An interlayer exciton

The carriers' planes are d = 10 apart, so v = 1/√(r² + 100). In excitonic units the relative motion in the continuum plane has H = −½∇² + V, with V = −v. Enclose E, the second level with angular momentum m = 0.

Bounds are rounded outwards (lower ones down, upper ones up), and coefficients so as to lower each tangent and raise the parabola. Gaps and percentages come from the printed numbers.

Near 0, v ≈ 0.1 − 0.0005r², and far out v ≈ 1/r − 50/r³. Since V ≥ −1/r, the Coulomb level with one node, n = 3/2, gives E ≥ −1²/(2·1.5²) = −2/9. V is convex in 1/r, so it lies above its tangent at r = 8.6, −0.0436 − 0.2773/r. Hence E ≥ −0.0436 − 0.2773²/(2·1.5²) ≥ −0.0607. V is concave in r², so it lies below the parabola −0.072 + 0.00007444r² that touches at r = 16. Its frequency is ω = √0.00014888, so E ≤ −0.072 + 3ω ≤ −0.0353.

Some values, each from the unrounded v:
r | r·v | V | tangent | parabola
0.5 | 0.0499 | −0.0999 | −0.598 | −0.0720
2 | 0.196 | −0.0981 | −0.182 | −0.0717
4 | 0.371 | −0.0928 | −0.113 | −0.0708
8 | 0.625 | −0.0781 | −0.0783 | −0.0672
10 | 0.707 | −0.0707 | −0.0713 | −0.0646
20 | 0.894 | −0.0447 | −0.0575 | −0.0422
40 | 0.970 | −0.0243 | −0.0505 | 0.0471
80 | 0.992 | −0.0124 | −0.0471 | 0.404

Temple's E ≥ ⟨H⟩ − variance/(ρ − ⟨H⟩) needs a floor ρ under all but two levels of m = 0. The tangent at r = 13, with n = 5/2, gives −0.02267 − 0.498²/(2·2.5²) ≥ −0.04252, which is below E. Counting nodes in a staircase below V gives ρ = −0.0268.

Lehmann's and Ritz's bounds from (1 + αr)exp(−αr), with a geometric sequence of α chosen afresh in each row. The moments (uncertified) are Ritz's, and the variance is that of the mixture with the highest Temple bound. Gaps are relative to the binding at the best upper bound.
functions | first α | ratio | ⟨r⟩ | ⟨v⟩ | variance | lower | upper | gap/binding | seconds, given the α
2 | 0.15 | 1.2 | 20.1 | 0.0489 | 4.9e-5 | −0.0438 | −0.0400 | 0.090 | 0.03
3 | 0.2 | 1.3 | 16.0 | 0.0565 | 5.9e-6 | −0.04257 | −0.04217 | 0.0094 | 0.04
4 | 0.2 | 1.2 | 15.1 | 0.0584 | 1.2e-5 | −0.04242 | −0.04228 | 0.0033 | 0.05
6 | 0.2 | 1.2 | 15.0 | 0.0585 | 1.5e-7 | −0.0423585 | −0.0423570 | 3.5e-5 | 0.05
9 | 0.2 | 1.2 | 15.0 | 0.0585 | 2.4e-10 | −0.0423572437 | −0.0423572355 | 1.9e-7 | 0.08

So −0.0423572437 ≤ E ≤ −0.0423572355. Half of the variance comes from r < 13 with two functions, and from r < 43 with 9. Relative to the binding energy, the earlier lower bounds fall short of the best upper one by 425% (Coulomb) and 43% (tangent).

Varying d:
d | tangent | parabola | lower | upper
3.5 | −0.12 | −0.0493 | −0.075010 | −0.075009
7 | −0.0782 | −0.041 | −0.052366 | −0.052365
10 | −0.0607 | −0.0353 | −0.042358 | −0.042357
14 | −0.04707 | −0.0299 | −0.034118 | −0.034117
28 | −0.0267 | −0.01953 | −0.020883 | −0.020882